Counting the levels of a Coulomb potential with an exponential well

In the continuum in three dimensions, H = −½∇² + V(r) in atomic units, with V(r) = −1/r − 0.5e^(−0.25r). For E = −0.005, −0.009 and −0.02, limit the number N(ℓ) of levels below E with angular momentum ℓ, and the total Σ(2ℓ + 1)N(ℓ).

Limits and their constants are rounded outwards to the digits shown (lower ones down, upper ones up), before being turned into whole counts; bounds on q may have an extra margin. The tables' limits and the percentages come from the printed numbers.

In t = ln r, N(ℓ) counts the levels of −d²/dt² − q below −λ², where λ = ℓ + ½ and q = r²(E − V)/0.5. At E = −0.005, q = 2r − 0.01r² + r²e^(−0.25r), which peaks at r ≈ 100 and vanishes at 200. As q ≤ 100.01 ≤ 10.5², only ℓ ≤ 9 can count (Hardy). Each nodal interval needs its own share of ∫q₊^p dt, where q₊ = max(q, 0) (Bargmann for p = 1, otherwise Glaser–Martin–Grosse–Thirring):
∫q₊ dt ≈ 216.00, times 1/2, gives N ≤ 108.1/λ
∫q₊² dt ≈ 13911, times 3/16, gives N ≤ 2609/λ³
∫q₊⁴ dt ≈ 9.2215×10⁷, times 945/8192, gives N ≤ 10640000/λ⁷
∫√q₊ dt ≈ 33.693, times 2/π, gives N ≤ 21.45, as V is monotonic (Calogero–Cohn)
Solvable wells in t, with y ∝ r^b, give both limits. Morse's c + A(2y − y²) has ⌈(√A − √(λ² − c))/|b| − ½⌉ levels. A negative count means none. Interval arithmetic proves:
(a) Aimed at ℓ = 0, y = r/100 allows q ≥ 100(2y − y²), so N ≥ ⌈9.500 − λ⌉.
(b) Aimed at ℓ = 6, y = r/100 allows q ≤ 10.27 + 90(2y − y²), so N ≤ ⌈8.987 − √(λ² − 10.27)⌉ for λ² > 10.27.
(c) Aimed at ℓ = 0, y = (r/100)^(3/4) allows q ≤ 0.01 + 100(2y − y²), so N ≤ ⌈77/6 − 4√(λ² − 0.01)/3⌉.
The table has the three integral limits that depend on λ, which are to be rounded down, and the lettered ones, which are to be rounded up. Then come the range that all the limits prove, Calogero and Cohn's included, and the true N from a validated node count.
ℓ | p=1 | p=2 | p=4 | (a) | (b) | (c) | proved | N
0 | 216.2 | 20900 | 1370000000 | 9.00 | none | 12.19 | 9–13 | 10
1 | 72.1 | 774 | 623000 | 8.00 | none | 10.84 | 8–11 | 9
2 | 43.3 | 167 | 17500 | 7.00 | none | 9.51 | 7–10 | 8
3 | 30.9 | 60.9 | 1660 | 6.00 | 7.58 | 8.17 | 6–8 | 7
4 | 24.1 | 28.7 | 285 | 5.00 | 5.83 | 6.84 | 5–6 | 6
5 | 19.7 | 15.7 | 69.9 | 4.00 | 4.52 | 5.51 | 4–5 | 5
6 | 16.7 | 9.51 | 21.8 | 3.00 | 3.34 | 4.17 | 3–4 | 4
7 | 14.5 | 6.19 | 7.98 | 2.00 | 2.21 | 2.84 | 2–3 | 3
8 | 12.8 | 4.25 | 3.32 | 1.00 | 1.12 | 1.51 | 1–2 | 2
9 | 11.4 | 3.05 | 1.53 | 0.00 | 0.05 | 0.17 | 0–1 | 1
The total, 385, is bracketed by 9 + 24 + 35 + 42 + 45 + 44 + 39 + 30 + 17 = 285 and 13 + 33 + 50 + 56 + 54 + 55 + 52 + 45 + 34 + 19 = 411. For ℓ ≤ 9, Bargmann alone allows 2113, and all the integrals 967. Numerically, as λ rises from ½, N drops at λ ≈ 1.31493, 2.36139, 3.30359, 4.14800, 4.90833, 5.65719, 6.53575, 7.50536, 8.50049 and 9.50002. These have Σλ ≈ 53.73505 and Σλ³ ≈ 2595.740, which are 50% and 99% of their Lieb–Thirring limits, 108.1 and 2609.

At E = −0.009, q = 2r − 0.018r² + r²e^(−0.25r), which peaks at r ≈ 56 and vanishes at 111. As q ≤ 55.56 ≤ 7.5², only ℓ ≤ 6 can count. The integrals are about 127.11, 4667.9, 9346800 and 25.719, so N ≤ 63.56/λ, 875.3/λ³, 1079000/λ⁷ and 16.38.
(a) Aimed at ℓ = 4, y = r/56 allows q ≥ −1.82 + 57(2y − y²), so N ≥ ⌈7.049 − √(λ² + 1.82)⌉.
(b) Aimed at ℓ = 0, y = r/51 allows q ≥ −0.01 + 53(2y − y²), so N ≥ ⌈6.780 − √(λ² + 0.01)⌉.
(c) Aimed at ℓ = 4, y = r/56 allows q ≤ 12.11 + 44(2y − y²), so N ≤ ⌈6.134 − √(λ² − 12.11)⌉ for λ² > 12.11.
(d) Aimed at ℓ = 0, y = (r/51)^(3/4) allows q ≤ 57(2y − y²), so N ≤ ⌈9.567 − 4λ/3⌉.
ℓ | p=1 | p=2 | p=4 | (a) | (b) | (c) | (d) | proved | N
0 | 127.2 | 7010 | 139000000 | 5.61 | 6.27 | none | 8.91 | 7–9 | 8
1 | 42.4 | 260 | 63200 | 5.03 | 5.27 | none | 7.57 | 6–8 | 7
2 | 25.5 | 56.1 | 1770 | 4.20 | 4.27 | none | 6.24 | 5–7 | 6
3 | 18.2 | 20.5 | 168 | 3.29 | 3.27 | 5.76 | 4.91 | 4–5 | 5
4 | 14.2 | 9.61 | 28.9 | 2.35 | 2.27 | 3.29 | 3.57 | 3–4 | 4
5 | 11.6 | 5.27 | 7.09 | 1.38 | 1.27 | 1.88 | 2.24 | 2 | 2
6 | 9.78 | 3.19 | 2.21 | 0.41 | 0.27 | 0.65 | 0.91 | 1 | 1
The total, 165, is bracketed by 7 + 18 + 25 + 28 + 27 + 22 + 13 = 140 and 9 + 24 + 35 + 35 + 36 + 22 + 13 = 174.

At E = −0.02, q = 2r − 0.04r² + r²e^(−0.25r), which peaks at r ≈ 20 and vanishes at 50.0. As q ≤ 26.7 ≤ 5.5², only ℓ ≤ 4 can count. The integrals are about 65.9992, 1318.5, 716680 and 18.095, so N ≤ 32.9996/λ, 247.3/λ³, 82680/λ⁷ and 11.52.
(a) Aimed at ℓ = 3, y = r/20 allows q ≥ −0.31 + 27(2y − y²), so N ≥ ⌈4.696 − √(λ² + 0.31)⌉.
(b) Aimed at ℓ = 0, y = r/23 allows q ≥ −0.02 + 26(2y − y²), so N ≥ ⌈4.599 − √(λ² + 0.02)⌉.
(c) Aimed at ℓ = 0, y = (r/20)^(3/4) allows q ≤ 31(2y − y²), so N ≤ ⌈6.924 − 4λ/3⌉.
ℓ | p=1 | p=2 | p=4 | (a) | (b) | (c) | proved | N
0 | 65.9992 | 1980 | 10600000 | 3.94 | 4.07 | 6.26 | 5–7 | 5
1 | 21.9998 | 73.3 | 4840 | 3.09 | 3.09 | 4.93 | 4–5 | 4
2 | 13.2 | 15.9 | 136 | 2.13 | 2.09 | 3.60 | 3–4 | 3
3 | 9.43 | 5.77 | 12.9 | 1.15 | 1.09 | 2.26 | 2–3 | 2
4 | 7.34 | 2.72 | 2.22 | 0.16 | 0.09 | 0.93 | 1 | 1
The total, 55, is bracketed by 5 + 12 + 15 + 14 + 9 = 55 and 7 + 15 + 20 + 21 + 9 = 72.

Where the rounded working above lands on a short decimal, the bound is taken one unit further out, to allow for the digits not shown.